Extended Bose–Hubbard model on the nbo net at filling 1

Each site of the infinite nbo net (the face and edge centres of a cubic lattice, with square-planar bonds) holds any number of bosons, n = b†b. A site has 4 neighbours.
H = −Σ_⟨ij⟩ K_ij + 4 Σ_⟨ij⟩ n_i n_j + Σ u_i, with K_ij = b_i†b_j + h.c. and u = 15n(n − 1).
Bound e, the lowest energy per site at mean density ⟨n⟩ = 1.

Bounds and percentage ranges are rounded outwards (lower ends down, upper ends up). Gaps and other percentages come from the printed numbers.

Anderson's bound writes H as a sum of overlapping cluster Hamiltonians h, each at least its lowest level. A chemical potential handles the density: replacing u by v = u − 16.4n shifts e by −16.4. Each h conserves N = Σ n, so small N can be diagonalized (levels at or near the minimum are rounded down, to certified floors). For the tail of large N, h is bounded by a sum of one-site floors, since ±K_ij ≤ n_i + n_j, and n_i n_j ≥ 0.
A bond has h = −K₁₂ + 4n₁n₂ + ¼(v₁ + v₂). On |1, 1⟩, |2, 0⟩ (symmetrized) it is [−4.2, −2; −2, −0.7]. For N = 0…4 the lowest levels are 0, −5.1, −5.1076, 0.878, 12.4. For whole n the floor is 3.75n² − 8.85n ≥ 10n − 22.8 on each end, so h ≥ 10N − 45.6, which is at least 4.4 from N = 5 on. So e ≥ 16.4 + 2 × (−5.1076) ≥ 6.184.

For the star of bonds around a site, let h be 0.81u − 18.71n at the centre, plus the mean of 0.19u − 8.58n − 2K + 8n n_centre over its 4 neighbours. For N = 0…8 the lowest levels are 0, −18.77, −19.308, −19.587, −19.726, −19.7372, −18.905, −17.89, −16.739, and none is below −15.412 from there to N = 19. For whole n the floor is 12.15n² − 32.86n ≥ 3.1n − 23.81 on the centre and 0.7125n² − 3.3575n ≥ 3.1n − 14.475 on each of 4 tips, so h ≥ 3.1N − 81.71, which is at least −19.71 from N = 20 on. The stars add up to H with u replaced by u − 27.29n, so e ≥ 27.29 − 19.7372 ≥ 7.552.

Trial states bound e from above. The best Gutzwiller product of one-site states that was found has n = 1. On-site energy 0, neighbours' interaction 8 and hopping 0 give e ≤ 8.000. Products of clusters of 2 sites, holding 1/4 of the bonds, give 7.924. Those of 4 sites, holding 3/8 of the bonds, give 7.886. A pair gas starts from n = 1 everywhere, with energy 8. Exciting a bond to (|2, 0⟩ + |0, 2⟩)/√2 costs Δ = 26, with matrix element τ = 2. Let ψ be the square root of a distribution that excites disjoint bonds with weight y² each, y = 0.074. As ψ ≥ 0 and no off-diagonal element of H is positive, other hops can be dropped, and a bond that is excited with probability w adds at most w(Δ − 2τ/y). The monomer–dimer recursion gives w ≥ 0.005275. With 2 bonds per site that adds at most −0.295, so e ≤ 7.705.

In the table, a cluster's bonds first have equal weights within a class, each with its share of its ends. Then each u, n, K_ij and n_i n_j gets its own weight. The chemical potential is optimized for every entry. Sectors up to the listed N are certified one by one, on symmetric states, which hold the lowest level by Perron–Frobenius. A double star is a bond and every bond that touches it. An asterisk means that the tail's floor is reached, so a higher N could do better. Gaps from the reweighted bounds to 7.705 are relative to T = 0.570, the size of the retained hopping energy in the pair gas.
clusters | sites | N ≤ | states in the largest sector | e ≥ (equal) | e ≥ (reweighted) | gap | seconds
bonds | 2 | 24 | 13 | 6.184 | 6.184 | 267% | 0.07
stars | 5 | 19 | 609 | 7.427 | 7.552 | 27% | 1
hexagons | 6 | 15 | 1353 | 7.284 | 7.284 | 74% | 0.3
double stars | 8 | 24 | 71785 | 7.472 | 7.595* | 19% | 100

For the double stars, leaving the weights of n, of u or of the bonds unoptimized gives 7.545, 7.493 or 7.551. With all weights free, also making equivalent sites agree on every P(n) up to n = 4 gives 7.615. Thus 7.615 ≤ e ≤ 7.705, and the Gutzwiller bound is too high by 51% to 68% of T.

With the hopping scaled by s, using reweighted stars:
s | e ≥ | Gutzwiller e ≤ | its largest |⟨b⟩|
1/4 | 7.977 | 8.000 | 0
1/2 | 7.907 | 8.000 | 0
3/4 | 7.771 | 8.000 | 0
5/4 | 7.239 | 8.000 | 0
3/2 | 6.823 | 7.900 | 0.47
2 | 5.713 | 7.142 | 0.71
As e is concave in s, the true hopping energy at s = 1 is at least (6.823 − 7.705)/0.5 = −1.764 and at most (7.705 − 7.907)/0.5 = −0.404.